An infinite checkerboard sheet of RbF, with a cell of 7 bohr and model ions

The sheet has two perpendicular axes of 7 bohr, and each cell holds Rb at (0, 0, 0) and F at (1/2, 1/2, 0), given as two fractions of those axes and a height z in bohr. The atoms are clamped model ions, with Z = 1, r_c = 2.2 for Rb, and Z = 7, r_c = 0.49 for F. They repel as point charges, and attract an electron by −Z[erf(2r/r_c + 2) + erf(2r/r_c − 2)]/2r. Electrons, N = 8 per cell, move in all of three-dimensional space with kinetic energy p²/2 and repulsion 1/r (atomic units). Bound the ground-state energy per cell, e, in the limit of large periodic supercells.

Bounds are rounded outwards (lower ones down, upper ones up). Gaps and percentages come from the printed numbers.

From below. Replace the repulsion by erf(r/s)/r with s = 2.2, which is smaller and has a positive Fourier transform. Its energy then lies above its tangent at any reference charge (Onsager). Neutralize each ion by Gaussian clouds ∝ exp(−r²/w²), with the charges Rb 1 (w = 3); F 4.3 (w = 0.8) + 2.7 (w = 0.81). The electrons become independent, and a cloud of charge q adds q erf(r/√(w² + s²))/r to its ion's potential, which makes it short-ranged:

r | 0.7 | 1 | 3 | 4 | 6
Rb | 0.26 | 0.23 | −0.034 | −0.030 | −0.0038
F | −5.6 | −3.8 | −0.16 | −0.028 | −0.00034

The constants per cell are −N/(s√π) = −2.052 for the electrons' self-energy, −11.282 for the clouds', and 0.386 from the leftover repulsions Σqq′ erfc(d/√(w² + w′² + s²))/d between sites at distance d. They come from these pairs, at unrounded d:

pair | d | number per cell | energy
Rb–F | 4.950 | 4 | 0.373
Rb–Rb | 7.000 | 2 | 0.011
others | – | – | 0.002

Neumann walls can only lower the levels, so cut space at a centred slab of thickness 10. Outside it the potential exceeds −0.017, so nothing there lies below the Fermi level, −1.14. Each screened ion's potential is negative from the walls on, so adding its mirror images lowers the potential inside and makes it periodic. Those bands are certified with 4326 cosine and plane waves, where a Schur complement for the others costs 0.042, and on 49 k-points, where concavity in k costs 0.033. With both allowances they sum to at least −11.993, and the occupied ones, with all but the farthest waves' part of that complement, are:

band | parity | near k = 0 | sampled range | electrons | energy
1 | even in z | −2.546 | about −2.546 | 2 | −5.093
2 | even in z | −1.146 | −1.148 to −1.146 | 2 | −2.294
3 | even in z | −1.146 | −1.148 to −1.146 | 2 | −2.292
4 | odd in z | −1.140 | −1.140 to −1.139 | 2 | −2.279
The energies total −11.958. Concavity, the farthest waves and rounding take off another 0.035.

From above. Take Bloch orbitals that vanish on the walls (4085 waves, periodic parts frozen around each of 16 k-points). Confining the electric field to the slab can only raise its energy (Thomson), which bounds the electrostatics by an Ewald sum over mirror images, whose cores only repel. The freezing damps exchange at separation r by no more than a factor 1 − (r/15)², and what lies beyond is negative and dropped.

trial state | kinetic | ions and Hartree ≤ | exchange ≤ | e ≤ | time
unpolarized | 7.816 | −22.713 | −3.305 | −18.20 | 11 s

The lower bound depends on the clouds as follows, each with its own s. The sums list the three constants in the order above, and gaps are relative to the trial state's exchange energy.

clouds | s | constants + bands | e ≥ | gap to −18.20, over 3.305 | time
points (w = 0) | 2.2 | −2.052 − 12.822 + 0.008 − 10.252 | −25.12 | 209% | 18 s
Rb 1 (w = 2.9); F 7 (w = 0.81) | 2.2 | −2.052 − 11.267 + 0.353 − 11.976 | −24.95 | 204% | 19 s
Rb 1 (w = 3); F 4.3 (w = 0.8) + 2.7 (w = 0.81) | 2.2 | −2.052 − 11.282 + 0.386 − 11.993 | −24.95 | 204% | 16 s

At fixed clouds, s trades two losses, measured here in the best trial state: the dropped repulsion erfc(r/s)/r, mirror images included, and the energy of the density's fluctuations about its mean.

s | dropped repulsion | fluctuations | constants + bands | e ≥
0.99 | 1.29 | 2.05 | −4.559 − 18.468 + 0.187 − 1.311 | −24.16
1.5 | 2.66 | 0.955 | −3.009 − 14.814 + 0.248 − 5.036 | −22.62
2.2 | 4.56 | 0.441 | −2.052 − 11.282 + 0.386 − 11.993 | −24.95
2.8 | 6.00 | 0.263 | −1.612 − 9.259 + 0.564 − 16.487 | −26.80
3.3 | 7.08 | 0.183 | −1.368 − 8.026 + 0.780 − 19.474 | −28.09

The walls can also be moved in. The spreads are the electrons' uncertified rms z.

slab | potential outside ≥ | e ≥ (Neumann) | spread | e ≤ (Dirichlet) | spread
6 | – | no certificate | – | −18.04 | 0.909
8 | −0.064 | −24.95 | 0.731 | −18.17 | 1.00
10 | −0.017 | −24.95 | 0.730 | −18.20 | 1.05

So −22.62 ≤ e ≤ −18.20, a gap of 0.553 per electron. Per cell it is 134% of the trial exchange energy and 24% of the upper bound's size. The scan improves on the first choice, s = 2.2. At s = 1.5 the two losses make up 60.2% and 21.6% of the gap, and the band sum's allowances, 0.062 there, 1.4%, which leaves 16.8% for the rest.